The dipole moment μ_z of triplet m-xylylene from density matrices under an energy cap

m-Xylylene, C₈H₈, is the planar ring C(CH₂)–CH–C(CH₂)–CH–CH–CH, numbered 1 to 6 in that order, with C7 on C1 and C8 on C3. The ring atoms lie on a circle in the yz plane, with z pointing from its centre to C2 and numbers increasing from +z towards +y, and outside bonds are radial (120° angles within substituents). Its bonds, and their symmetric copies, are C1–C2 = 1.42, C3–C4 = 1.43, C4–C5 = 1.39, C1–C7 = 1.41 and C–H = 1.09 Å. Ĥ is the Coulomb Hamiltonian of 8 π electrons (48 more are frozen) in 8 orbitals: π₁² π₂² π₃² π₄¹ π₅¹ of Hartree–Fock (ROHF) in cc-pVDZ, and the 3 virtual π combinations closest to the STO-3G space. Its rounded integrals define a finite-basis problem, not the continuum one. Energies are in mEh, with totals counted from E(ROHF) = −307.548 Eh. The spin-averaged Fock levels are π₁ −507, π₂ −373 (24% each on C1 and C3), π₃ −352 (35% on C5), π₄ −103 (42% each on C7 and C8), π₅ −101 (37% each on C7 and C8), π₆ 264 (37% on C5), π₇ 297 (26% each on C1 and C3) and π₈ 481 (18% each on C1 and C3). Percentages are uncertified weights of orbitals on atoms and, below, of vectors in excitations i → a of the ROHF determinant (only the largest are listed).

ψ is the lowest of 1192 ³B₂ states (in C₂v), and A is the dipole moment μ_z, Σqz over all charges q, about the centre of nuclear charge (in D). Operators are projected on these states. Enclose ⟨A⟩ in ψ by semidefinite programs over the 583 elements of the spin-averaged one- and two-electron density matrices, given the electron number N, the spin S and an upper bound U on the energy. Only the mean of S² is imposed, which is weaker than working in the state of largest S_z. Bounds are rounded outwards. Widths are taken from the printed bounds; other table entries, intermediate steps and diagnostics use unrounded values.

The one-electron matrix of A has the rounded eigenvalues −5.12, −5.02, −4.89, −1.62, −1.55, 5.25, 5.31, 8.57, and the frozen electrons add −1.01. Filling the unrounded ones from either end with 5 up spins and 3 down spins gives A₋ = −34.3 ≤ A ≤ A₊ = 34.1. Shell by shell, ROHF gives −1.012 (frozen electrons) + 2×1.020 (π₁) + 2×0.759 (π₂) + 2×2.421 (π₃) − 4.895 (π₄) − 2.426 (π₅) ≈ 0.07. Every state has ⟨O†O⟩ ≥ 0 for O ~ aa (D), a†a† (Q) and a†a (G), and ⟨O†O + OO†⟩ ≥ 0 for aaa (T1) and a†aa (T2). For O ~ a†a that keep its spin and spatial symmetry, the eigenstate ψ also obeys 13 Brillouin equations ⟨[Ĥ, O]⟩ = 0 (B) and, being the lowest, stability, ⟨[O†, [Ĥ, O]]⟩ ≥ 0 (St). So ⟨A⟩ lies between the extremes of A over all density matrices that pass these tests and have ⟨Ĥ⟩ ≤ U; no gap is needed. With U = −83.59, from full CI, verified dual solutions give these intervals, whose widths are in units of 0.276, the distance from ROHF's 0.070 to the uncertified true −0.206:
conditions | largest block | seconds | energy ≥ | ⟨A⟩ | width
D and occupations ≤ 2 | 21 | 1.1 | −1981 | [−34.2, 34.0] | 250
DQ | 21 | 1.2 | −901 | [−12.1, 11.1] | 84
DQG | 34 | 2.7 | −110 | [−3.3, 2.8] | 22
DQG + B | 34 | 2.4 | −110 | [−1.8, 1.3] | 11
DQG + T1 + T2 | 260 | 89 | −90.0 | [−1.7, 1.3] | 11
DQG + T1 + T2 + B | 260 | 78 | −90.0 | [−0.8, 0.4] | 4.3

B removes 49% of the DQG width. It cannot raise the energy bound, since the relaxed set is closed under orbital rotations. T1 and T2 take the distance from that bound to U from 26.41 to 6.41, for which a square-root law predicts a width of 6.1×√(6.41/26.41) ≈ 3.0; it is 3. Keeping occupations between 0 and 2, DQG + B gives [−2.5, 2.0] without D, [−2.8, 1.7] without Q and [−10.6, 9.9] without G.

On states of this N and S, with the squares O†O sorted by O's spin, the DQG certificates read, with rounded multipliers, A + 3.3 ⪰ 0.0590(U − Ĥ) + squares, whose mean in ψ includes 47% from singlet G, 19% from triplet G and 16% from singlet D; and 2.8 − A ⪰ 0.0581(U − Ĥ) + squares, whose mean in ψ includes 46% from singlet G, 21% from triplet G and 16% from singlet D. DQG's extreme one-electron density matrices (uncertified) differ most in:
element | of A | at the minimum | in ψ | at the maximum
π₃–π₆ | 3.18 | −0.135 | 0.011 | 0.161
π₂–π₅ | 3.31 | −0.273 | −0.140 | −0.002
π₂–π₇ | 2.1 | −0.093 | −0.010 | 0.084
π₅–π₇ | 2.99 | 0.075 | 0.113 | 0.183
The minimum has |⟨[Ĥ, O]⟩| = 190 for the rotation of π₃ into π₆, and a violated doublet T2 condition, led by a†(π₄) a(π₃) a(π₆). The maximum has |⟨[Ĥ, O]⟩| = 200 for the rotation of π₃ into π₆, and a violated doublet T2 condition, led by a†(π₄) a(π₃) a(π₆).

Looser caps give these intervals, beside the extremes over genuine states under the same cap:
cap U | all ³B₂ states (uncertified) | DQG | DQG + B | DQG + B + St
none | – | [−34.3, 34.1] | [−29.8, 29.6] | [−17.4, 16.6]
0 (ROHF) | [−5.5, 5.1] | [−6.6, 6.1] | [−4.3, 3.4] | [−4.3, 3.4]
−76.2 (CISD) | [−1.7, 1.3] | [−3.7, 3.2] | [−2.1, 1.5] | [−2.1, 1.5]
−83.59 (full CI) | [−0.255, −0.157] | [−3.3, 2.8] | [−1.8, 1.3] | [−1.8, 1.3]

Under the ROHF cap, DQG + B gives a narrower interval than perfect knowledge of which density matrices belong to states would. With no cap, B and St leave 50% of DQG's interval, and B alone 87%. Every interval contains the ROHF value, 0.07, so the direction of the correlation shift is not decided. The sign of ⟨A⟩ is left open.